Using the spin of an open shell in a 2-RDM bound: 7 electrons in 7 orbitals of the radical B[NH]

The radical BH₃N (SMILES B[NH]). It lies in the xy plane. Bond lengths in Å: B–N 1.31; B–H3 1.18; N–H5 1.00. We keep 7 electrons in 7 localized ROHF/6-31G* orbitals of the doublet, and freeze the other 8. Filled in the mean field: 1 = σ(N–H5), 2 = σ(B–H3), 3 = πz(B–N). Half filled: 4 = p(N). Empty: 5 = πz*(B–N), 6 = σ*(N–H5), 7 = σ*(B–H3).

H = Σ h_pq E_pq + ½ Σ (pq|rs)(E_pq E_rs − δ_qr E_ps), where E_pq = a_p†a_q + b_p†b_q, and a and b annihilate up and down electrons. Our bounds are for this finite model, defined by these rounded integrals, with h_pq = h_qp, (pq|rs) = (qp|rs) = (rs|pq) and all others zero. Repulsion integrals under 12 were replaced by their mean field. All energies are in millihartree.
h11 = −3645, h22 = −2469, h33 = −3134, h44 = −3155, h55 = −2267, h66 = −2442, h77 = −1687, h12 = 16, h14 = −32, h16 = −478, h17 = −26, h24 = −188, h26 = 9, h27 = −123, h35 = 364, h46 = 49, h47 = 159, h67 = −13
(11|11) = 785, (11|22) = 219, (11|33) = 521, (11|44) = 555, (11|55) = 335, (11|66) = 694, (11|77) = 239, (22|22) = 622, (22|33) = 288, (22|44) = 283, (22|55) = 391, (22|66) = 209, (22|77) = 582, (33|33) = 579, (33|44) = 539, (33|55) = 411, (33|66) = 472, (33|77) = 309, (44|44) = 635, (44|55) = 377, (44|66) = 501, (44|77) = 302, (55|55) = 461, (55|66) = 310, (55|77) = 406, (66|66) = 688, (66|77) = 227, (77|77) = 590
(13|13) = 44, (14|14) = 56, (15|15) = 17, (16|16) = 167, (24|24) = 20, (25|25) = 29, (27|27) = 133, (34|34) = 28, (35|35) = 88, (36|36) = 20, (46|46) = 29, (47|47) = 19, (57|57) = 27
(11|16) = 70, (11|17) = 26, (11|24) = 50, (11|26) = −14, (11|27) = 23, (11|35) = −137, (11|46) = 15, (11|47) = −58, (11|67) = 19, (22|16) = 33, (22|24) = −56, (22|26) = 19, (22|27) = −42, (22|35) = 49, (22|46) = −16, (22|47) = 35, (22|67) = −13, (33|16) = 123, (33|24) = 44, (33|27) = 42, (33|35) = −108, (33|46) = −16, (33|47) = −44, (33|67) = 14, (44|14) = 32, (44|16) = 133, (44|24) = 55, (44|27) = 27, (44|35) = −115, (44|47) = −61, (44|67) = 14, (55|16) = 69, (55|27) = 69, (55|35) = 17, (55|46) = −15, (66|14) = −19, (66|16) = 12, (66|17) = 22, (66|24) = 44, (66|26) = −16, (66|27) = 22, (66|35) = −118, (66|46) = 15, (66|47) = −51, (66|67) = 17, (77|16) = 39, (77|24) = −46, (77|26) = 17, (77|27) = −41, (77|35) = 47, (77|46) = −17, (77|47) = 34, (77|67) = −12
(13|15) = −26, (13|36) = 25, (13|56) = −17, (14|16) = 18, (14|46) = 25, (15|36) = −15, (16|24) = 16, (16|35) = −47, (16|46) = −23, (16|47) = −20, (24|27) = 23, (24|35) = −22, (24|47) = −15, (25|57) = 24, (27|35) = 16, (27|47) = −24, (34|45) = −14, (35|47) = 25, (36|56) = −13

How cheaply can we narrow the window on the energy E of the lowest doublet, and how much comes from its spin alone? The variational 2-RDM (two-electron reduced density matrix) lower bound, or bootstrap, is a semidefinite program. Its unknowns are the one- and two-body moments (expectation values), and it minimizes ⟨H⟩ under conditions that the true state meets. The moments that it finds, the minimizer, need not be those of any state. They can be taken real, and averaged over spin rotations and the changes of orbitals' signs that leave H unchanged. For an open shell, averaging over rotations makes the program smaller but the bound weaker. We start with the sum rules ⟨N⟩ = 7, ⟨E_pq N⟩ = 7⟨E_pq⟩ and ⟨S²⟩ = ¾, and with ⟨O†O⟩ ≥ 0 for every O that removes two electrons (the P condition), adds two (Q) or moves one (G). Our plan from the start is to take the state with Sz = S in place of the average over rotations. In the first step we compare that with some cheap conditions, and then we set a target for the gap. At each later step we try further conditions, going on to larger ones, up to a limit, if none gains much. We shortlist them by their results, and from that list keep the cheapest that meets the target, or else the cheapest that gains at least half as much as the best.

For orbital 1, say, α1 = a1†a1, β1 = b1†b1, α1′ = 1 − α1, n1 = E11, m1 = 2 − n1, S1 is its spin, and z1, s1 and d1 project on zero, single and double occupation. A configuration lists the number of electrons in each orbital. The upper bound comes from a truncated configuration-interaction (CI) trial state, here multireference CISD (up to two electrons moved from 2221000 or 2201200), at −13035.61. Its main configurations, with their weights rounded down, are 2221000 96.1%, 2201200 0.86%, 2211100 0.61%, 0221020 0.61%, 2021002 0.55%, 2112100 0.28%. We build several such states with the help of full CI, which is affordable here, and pick one with a small error. Full CI also guides the search, by showing how much is left to gain. Numbers are computed in floating point unless they are called proved. Proved bounds are rounded outwards. Unproved energies and gains can be off by 1 in their last digit, as we round them so that they add up. Working uses the printed numbers, an expectation value given without working uses the unrounded moments, and a 0 may be a small number rounded.

Step 1. P, Q and G give −13047.63, which leaves a gap of 12.02. We show a few of the moments, rounded, in units of 10⁻⁴. We mostly pick ones that differ a lot from the trial state's, or that a test below depends on.
moment | meaning | trial state | minimizer
d6 | σ*(N–H5) doubly occupied | 66 | 106
m3 | holes in πz(B–N) | 302 | 535
n5 | electrons in πz*(B–N) | 309 | 483
z3 | πz(B–N) empty | 90 | 132
m3n5 | holes in πz(B–N) times electrons in πz*(B–N) | 478 | 789
m3n6 | holes in πz(B–N) times electrons in σ*(N–H5) | 32 | 138
E53 | an electron from πz(B–N) to πz*(B–N) | 688 | 833
Against the trial state, the minimizer changes the terms of H that move no electrons by +16.1. Among the others, it saves most on moving an electron from πz(B–N) to πz*(B–N) (−4.4), then a pair from σ(N–H5) to σ*(N–H5) (−3.9), then a pair from σ(B–H3) to σ*(B–H3) (−3.3).

To find the numbered tests, we scan thousands of simple inequalities and equations at the minimizer, and pick a few that it breaks, favouring short ones with a large estimated gain.

(1) X = m3 − n5, or 2 less the electrons in πz(B–N) and πz*(B–N), takes integer values, so X² ≥ X.
⟨X⟩ = ⟨m3 − n5⟩ = 535 − 483 = 52
⟨X²⟩ = ⟨m3 + n5 + 2 z3 + 2 d5 − 2 m3n5⟩ = 535 + 483 + 2(132) + 2(160) − 2(789) = 24
⟨½X(X − 1)⟩ = ½(24) − ½(52) = −14, which is impossible. The trial state gives 16.3.

(2) An odd number of electrons in σ(N–H5), πz*(B–N) and σ*(N–H5) leaves a net spin. With Y = m1 + 2 m3 − n5 − n6 − 1 and T = S1 − S5 − S6, Y + 2Tz is odd, so its square is at least 1, and averaging over rotations gives 3Y² + 4T² ≥ 3.
⟨Y²⟩ = ⟨1 − m1 + 3 n5 + 3 n6 + 2 z1 + 8 z3 + 2 d5 + 2 d6 + 4 m1m3 − 2 m1n5 − 2 m1n6 − 4 m3n5 − 4 m3n6 + 2 n5n6⟩ = 10000 − 211 + 3(483) + 3(219) + 2(96) + 8(132) + 2(160) + 2(106) + 4(58) − 2(72) − 2(411) − 4(789) − 4(138) + 2(153) = 9539
⟨T²⟩ = ⟨¾ s1 + ¾ s5 + ¾ s6 − 2 S1·S5 − 2 S1·S6 + 2 S5·S6⟩ = ¾(19) + ¾(162) + ¾(8) − 2(11) − 2(−5) + 2(−17) ≈ 96
⟨3Y² + 4T² − 3⟩ = 3(9539) + 4(96) − 30000 = −999, which is impossible. The trial state gives 310. Mixing in 999/1309 ≈ 76% of the trial state would repair it, so alone it can close at most that much of the gap.

(3) The spin of πz(B–N) can couple to σ*(N–H5) only while that holds one electron, and S3·S6 is −¾ in a singlet and ¼ in a triplet. So S3·S6 ≤ ¼ s6.
⟨¼ s6 − S3·S6⟩ = ¼(8) − 18 = −16, which is impossible. The trial state gives 4.7.

Erdahl's T1 condition is ⟨O†O + OO†⟩ ≥ 0 for any sum O of products of three annihilators. The three-body terms cancel. T2 is like T1, but for products of a creator followed by two annihilators. T2′ extends T2 by letting each of its two squares add its own single annihilators, on any of the same orbitals, to O. Braces limit O to some orbitals. Three sets in braces give the orbitals for each of O's three factors. Doublet or quartet limits O to that spin. We can ask that a few orbitals have a positive reduced density matrix, with only the electron numbers and spins that the other orbitals can complete. Its higher moments are new unknowns, shared with any other condition on those orbitals.
A condition's cost is its number of Lagrange multipliers: one for an equation or inequality, and r(r + 1)/2 for each spin block with r rows, which makes 3724 for P, Q and G. Its least eigenvalue is that of its matrix at the current minimizer, in the moments' units, with a row for each distinct product of operators. Its gain is the rise in the bound when we add it and solve again. A density matrix has a row for each allowed state. Higher moments are chosen to make the least eigenvalue as large as possible, even where kept conditions share them.
Instead of averaging over rotations, we can take the member |ψ⟩ of the multiplet with Sz = S. Its up and down moments are then separate unknowns, the sum rules say that N↑ − 4, N↓ − 3 and S₊ = Σ a_p†b_p annihilate it, and each block has one change in Sz instead of one spin.
To search for good orbitals for a type of condition, we estimate the gains of many choices, solve with up to three of the most promising, and list the best. Other candidates may just take the orbitals of a numbered test. In all we solve with 14 conditions, and list 10.
condition | cost | least eigenvalue | gain
(2) alone | 1 | – | 0.37
density matrix of {3,5} | 15 | −5.7 | 0.15
density matrix of {3,6} | 15 | −8.1 | 0.07
(1) for every choice of orbitals | 21 | – | 0.04
(3) for every choice of orbitals | 42 | – | 0.11
quartet T2 on {2,3,5,7}†{2,4,5,7}{3,4,5,7} | 820 | −60 | 1.77
density matrix of {1,4,5,6} | 943 | −1.4 | 2.54
T1 on {2,3,4,5,6,7} | 2695 | −69 | 4.18
T2′ on {2,3,4,5,7}†{2,3}{4,5,7} | 2950 | −51 | 1.47
P, Q and G for Sz = S | 10675 | – | 5.40
Taking Sz = S gains most in this table, but we put a low cap on the others' cost. Adding all of T1 instead would gain 7.25 at a cost of 6958. As planned, we take Sz = S from now on, and the gap falls to 6.62. We set a target of 2.

Step 2.
moment | meaning | trial state | minimizer
m3 | holes in πz(B–N) | 302 | 475
m2n5 | holes in σ(B–H3) times electrons in πz*(B–N) | 54 | 244
α3 − β3 | spin density of πz(B–N) | 62 | 154
α4 − β4 | spin density of p(N) | 9861 | 9738
E53 | an electron from πz(B–N) to πz*(B–N) | 688 | 776

(4) This tests the amplitude for moving an electron from σ(B–H3) to p(N) with the T1 operators u = b2a5b7, v = a3b4b7 and w = b4a5b7, writing (u,v) for ⟨u†v + vu†⟩.
(u,u) = ⟨β2α5β7 + β2′α5′β7′⟩ = ⟨β2′ − β2′α5 − β2′β7 + α5β7⟩ = 160 − 90 − 74 + 9 = 5
(v,v) = ⟨α3β4β7 + α3′β4′β7′⟩ = ⟨α3′ − α3′β4 − α3′β7 + β4β7⟩ = 160 − 56 − 7 + 29 = 126
(w,w) = ⟨β4α5β7 + β4′α5′β7′⟩ = ⟨1 − β4 − α5 − β7 + β4α5 + β4β7 + α5β7⟩ = 10000 − 187 − 213 − 74 + 109 + 29 + 9 = 9673
(u,v) = ⟨−a5†b2†b4a3⟩ = 50
(u,w) = ⟨−b4†b2 + b4†b2α5 + b4†b2β7⟩ = −584 + 21 + (−1) = −564
(v,w) = ⟨a5†a3 − a5†a3β4 − a5†a3β7⟩ = 25 − 30 − (−7) = 2
For O = 16u − 5v + w, (O,O) = 256(5) + 25(126) + 9673 − 160(50) + 32(−564) − 10(2) = −11965, which is impossible. The trial state gives 3337. So alone it can close at most 11965/15302 ≈ 78% of the gap.

(5) In a doublet, the spins of p(N) and σ*(B–H3) are correlated equally along every axis, since 3 S4z S7z − S4·S7 has spin 2, which can't couple ½ to ½.
⟨3 S4z S7z − S4·S7⟩ = ⟨½ α4α7 − ½ β4α7 − ½ α4β7 + a4†b7†b4a7 + ½ β4β7⟩ = ½(46) − ½(58) − ½(53) + 4 + ½(29) = −14, which is impossible.

(6) X = β5 + α7 − α2′ takes integer values, so X(X − 1) ≥ 0.
⟨½X(X − 1)⟩ = ⟨α2′ − α2′β5 − α2′α7 + β5α7⟩ = 92 − 45 − 86 + 22 = −17, which is impossible. The trial state gives 2.5.

Spin-resolved P, Q and G count only the part of O|ψ⟩ whose spin equals its Sz = M ≥ 0. With O′ = [S₊, O] and O″ = [S₊, O′], its squared norm is ⟨O†O⟩ − ⟨O′†O′⟩/(2M + 2) + ⟨O″†O″⟩/(2(2M + 2)(2M + 3)). The quadrupole sum rules say that all two-body operators of spin 2 have zero expectation in a doublet.
We solve with 14 conditions, and list 11.
condition | cost | least eigenvalue | gain
(4) alone | 1 | – | 0.30
(6) for every choice of orbitals | 105 | – | 0.14
T2 on {4,7} | 116 | −9.2 | 0.02
quadrupole sum rules | 231 | – | 0.47
density matrix of {2,4,7} | 232 | – | 0.94
density matrix of {2,5,7} | 232 | – | 0.46
T1 on {7}{4,5}{2,3,4} | 302 | −45 | 0.82
spin-resolved Q | 1456 | −11 | 0.14
spin-resolved P | 1456 | −21 | 0.09
T2′ on {2,3,4}†{2}{3,4,5,7} | 2318 | −23 | 0.48
spin-resolved G | 6076 | −54 | 1.03
We keep the density matrix of {2,4,7}, and the gap falls to 5.68.

Step 3.
moment | meaning | trial state | minimizer
m3 | holes in πz(B–N) | 302 | 462
m2m3 | holes in σ(B–H3) times holes in πz(B–N) | 36 | 242
m2n5 | holes in σ(B–H3) times electrons in πz*(B–N) | 54 | 257
α3 − β3 | spin density of πz(B–N) | 62 | 132
α4 − β4 | spin density of p(N) | 9861 | 9744

(7) This tests the amplitude for moving an electron from σ(B–H3) to p(N) with the T1 operators u = b2a5b7, v = a3b4b7, w = a2b5b7 and x = b4a5b7.
(u,u) = ⟨β2α5β7 + β2′α5′β7′⟩ = ⟨β2′ − β2′α5 − β2′β7 + α5β7⟩ = 16
(v,v) = ⟨α3β4β7 + α3′β4′β7′⟩ = ⟨α3′ − α3′β4 − α3′β7 + β4β7⟩ = 93
(w,w) = ⟨α2β5β7 + α2′β5′β7′⟩ = ⟨α2′ − α2′β5 − α2′β7 + β5β7⟩ = −14, which is already impossible
(x,x) = ⟨β4α5β7 + β4′α5′β7′⟩ = ⟨1 − β4 − α5 − β7 + β4α5 + β4β7 + α5β7⟩ = 9653
(u,v) = ⟨−a5†b2†b4a3⟩ = 48
(u,w) = ⟨−a2†b5†b2a5⟩ = 4
(u,x) = ⟨−b4†b2 + b4†b2α5 + b4†b2β7⟩ = −558
(v,w) = ⟨a2†b5†b4a3⟩ = −12
(v,x) = ⟨a5†a3 − a5†a3β4 − a5†a3β7⟩ = 43
(w,x) = ⟨−a5†b4†b5a2⟩ = 11
For O = 14u − 6v − 3w + x, (O,O) = 196(16) + 36(93) + 9(−14) + 9653 − 168(48) − 84(4) + 28(−558) + 36(−12) − 12(43) − 6(11) = −9027, which is impossible. The trial state gives 3176.

(8) X = β3′ + α7 − α2′ takes integer values, so X(X − 1) ≥ 0.
⟨½X(X − 1)⟩ = ⟨α2′ − α2′β3′ − α2′α7 + β3′α7⟩ = 88 − 53 − 83 + 24 = −24, which is impossible. The trial state gives 6.9.

We solve with 21 conditions, and list 12. From a long list like this one we also drop some at random, but never the best of all.
condition | cost | least eigenvalue | gain
(8) for every choice of orbitals | 105 | – | 0.13
quadrupole sum rules | 231 | – | 0.36
density matrix of {2,3,7} | 232 | – | 0.60
T1 on {7}{4,5}{2,3,4} | 302 | −40 | 0.46
T1 on {1,3,5,6} | 620 | −29 | 0.88
spin-resolved Q | 1456 | −9.2 | 0.08
spin-resolved P | 1456 | −15 | 0.06
T2′ on {2,3,7} | 1896 | −41 | 0.44
T1 on {1,3,4,5,6} | 2660 | −37 | 1.91
T2 on {3,5}†{2,3,7}{2,4,5,6} | 5198 | −41 | 0.73
T2′ on {2,3,5,7}†{2,3}{3,5,7} | 5676 | −42 | 0.66
spin-resolved G | 6076 | −28 | 0.63
We keep T1 on {1,3,4,5,6}, and the gap falls to 3.77.

Step 4.
moment | meaning | trial state | minimizer
m2n6 | holes in σ(B–H3) times electrons in σ*(N–H5) | 2 | 184
m3n5 | holes in πz(B–N) times electrons in πz*(B–N) | 478 | 584
α3 − β3 | spin density of πz(B–N) | 62 | 105
α4 − β4 | spin density of p(N) | 9861 | 9756
E53 | an electron from πz(B–N) to πz*(B–N) | 688 | 778
Against the trial state, the minimizer changes the terms of H that move no electrons by +7.9. Among the others, it saves most on moving an electron from πz(B–N) to πz*(B–N) (−1.6), then a pair from σ(N–H5) to σ*(N–H5) (−1.1), then a pair from πz(B–N) to πz*(B–N) (−1.0).

(9) This tests the amplitude for moving a pair from σ(B–H3) to σ*(B–H3) with the T1 operators u = a3b3a5, v = a2b5a7, w = a2b2a5 and x = a5a7b7.
(u,u) = ⟨α3β3α5 + α3′β3′α5′⟩ = ⟨α5 + α3′β3′ − α3′α5 − β3′α5⟩ = 181 + 104 − 140 − 143 = 2
(v,v) = ⟨α2β5α7 + α2′β5′α7′⟩ = ⟨α2′ − α2′β5 − α2′α7 + β5α7⟩ = 88 − 36 − 82 + 27 = −3, which is already impossible
(w,w) = ⟨α2β2α5 + α2′β2′α5′⟩ = ⟨α5 + α2′β2′ − α2′α5 − β2′α5⟩ = 181 + 83 − 35 − 73 = 156
(x,x) = ⟨α5α7β7 + α5′α7′β7′⟩ = ⟨1 − α5 − α7 − β7 + α5α7 + α5β7 + α7β7⟩ = 10000 − 181 − 97 − 68 + 25 + 6 + 64 = 9749
(u,v) = 0
(u,w) = ⟨a3†b3†b2a2⟩ = 32
(u,x) = ⟨a7†b7†b3a3⟩ = 95
(v,w) = ⟨a7†b5†b2a5⟩ = −22
(v,x) = ⟨−a5†b7†b5a2⟩ = 9
(w,x) = ⟨a7†b7†b2a2⟩ = −764
For O = 19u − 16v − 9w − x, (O,O) = 361(2) + 256(−3) + 81(156) + 9749 − 608(0) − 342(32) − 38(95) + 288(−22) + 32(9) + 18(−764) = −12015, which is impossible. The trial state gives 7501. So alone it can close at most 12015/19516 ≈ 62% of the gap.

We solve with 12 conditions, and list 9.
condition | cost | least eigenvalue | gain
(9) alone | 1 | – | 0.15
(9) with any coefficients | 10 | −18 | 0.19
quadrupole sum rules | 231 | – | 0.19
T2 on {2,3,7} | 1422 | −20 | 0.17
spin-resolved P | 1456 | −15 | 0.05
spin-resolved Q | 1456 | −4.9 | 0.02
T2 on {2,7}†{3,5}{2,4,7} | 1488 | −23 | 0.26
T1 on {2,3,4,5,7} | 2660 | −36 | 1.17
spin-resolved G | 6076 | −22 | 0.34
We keep T1 on {2,3,4,5,7}, and the gap falls to 2.60.

Step 5.
moment | meaning | trial state | minimizer
m1n6 | holes in σ(N–H5) times electrons in σ*(N–H5) | 296 | 327
m2n6 | holes in σ(B–H3) times electrons in σ*(N–H5) | 2 | 177
α2 − β2 | spin density of σ(B–H3) | 56 | 99
α4 − β4 | spin density of p(N) | 9861 | 9788
E53 | an electron from πz(B–N) to πz*(B–N) | 688 | 771

(10) This tests the amplitude for moving an electron from σ*(N–H5) to σ*(B–H3) with the T1 operators u = b1b3a6, v = b1a3b6 and w = b1b3a7.
(u,u) = ⟨β1β3α6 + β1′β3′α6′⟩ = ⟨α6 + β1′β3′ − β1′α6 − β3′α6⟩ = 105 + 6 − 86 − 19 = 6
(v,v) = ⟨β1α3β6 + β1′α3′β6′⟩ = ⟨β6 + β1′α3′ − β1′β6 − α3′β6⟩ = 93 + 14 − 86 − 14 = 7
(w,w) = ⟨β1β3α7 + β1′β3′α7′⟩ = ⟨α7 + β1′β3′ − β1′α7 − β3′α7⟩ = 90 + 6 − 26 − 14 = 56
(u,v) = ⟨−a3†b6†b3a6⟩ = 5
(u,w) = ⟨a7†a6 − a7†a6β1′ − a7†a6β3′⟩ = −19 − 0 − 5 = −24
(v,w) = ⟨−a7†b3†b6a3⟩ = 1
For O = 3u − v + w, (O,O) = 9(6) + 7 + 56 − 6(5) + 6(−24) − 2(1) = −59, which is impossible. The trial state gives 94. So alone it can close at most 59/153 ≈ 39% of the gap.

We solve with 17 conditions, and list 12.
condition | cost | least eigenvalue | gain
(10) alone | 1 | – | 0.01
(10) with any coefficients | 6 | −5.3 | 0.01
quadrupole sum rules | 231 | – | 0.09
T1 on {1,3,6,7} | 620 | −8.9 | 0.06
spin-resolved Q | 1456 | −5.4 | 0.03
spin-resolved P | 1456 | −4.9 | 0.02
T2 on {1,2,4,6,7}†{1}{1,2,4,6,7} | 4710 | −11 | 0.06
spin-resolved G | 6076 | −14 | 0.16
T1 on {2,3,4,5,6,7} | 8610 | −12 | 0.32
T1 on {1,2,3,6}{1,2,4,7}{2,3,4,5,6} | 16128 | −28 | 0.46
all of T1 | 23016 | −30 | 0.79
T2 on {1,2,4,6,7} | 33350 | −48 | 0.31
We keep all of T1, and the gap falls to 1.81.

That meets the target. All three spin-resolved conditions and the quadrupole sum rules, in place of our additions, would leave 5.15. Leaving out each addition in turn would lose 0.23, 0.00, 0.00 and 0.79. So T1 on {1,3,4,5,6}, the costliest that the target can spare, could now be dropped, which would save 2660 and leave a gap of 1.81. For comparison, P, Q and G for Sz = S would leave 2.04 with all of T1 at a cost of 23016, or 0.83 with all of T2′ at a cost of 276276.

For the conditions that we kept, the Lagrange multipliers write H as a constant plus terms with nonnegative expectation values (a sum-of-squares certificate, too long to print). Rounding them and the trial state, checking in exact arithmetic and rounding the result outwards proves −13037.42 ≤ E ≤ −13035.60.
Evaluating the certificate in the trial state shows where the remaining gap is, rounded so as to add up: 0.03 in P, 0.11 in Q, 0.92 in G, 0.16 in the density matrix of {2,4,7} and 0.59 in all of T1. The other conditions have under 0.01 each. Full CI gives −13036.34, so 0.73 of the gap is the trial state's own error.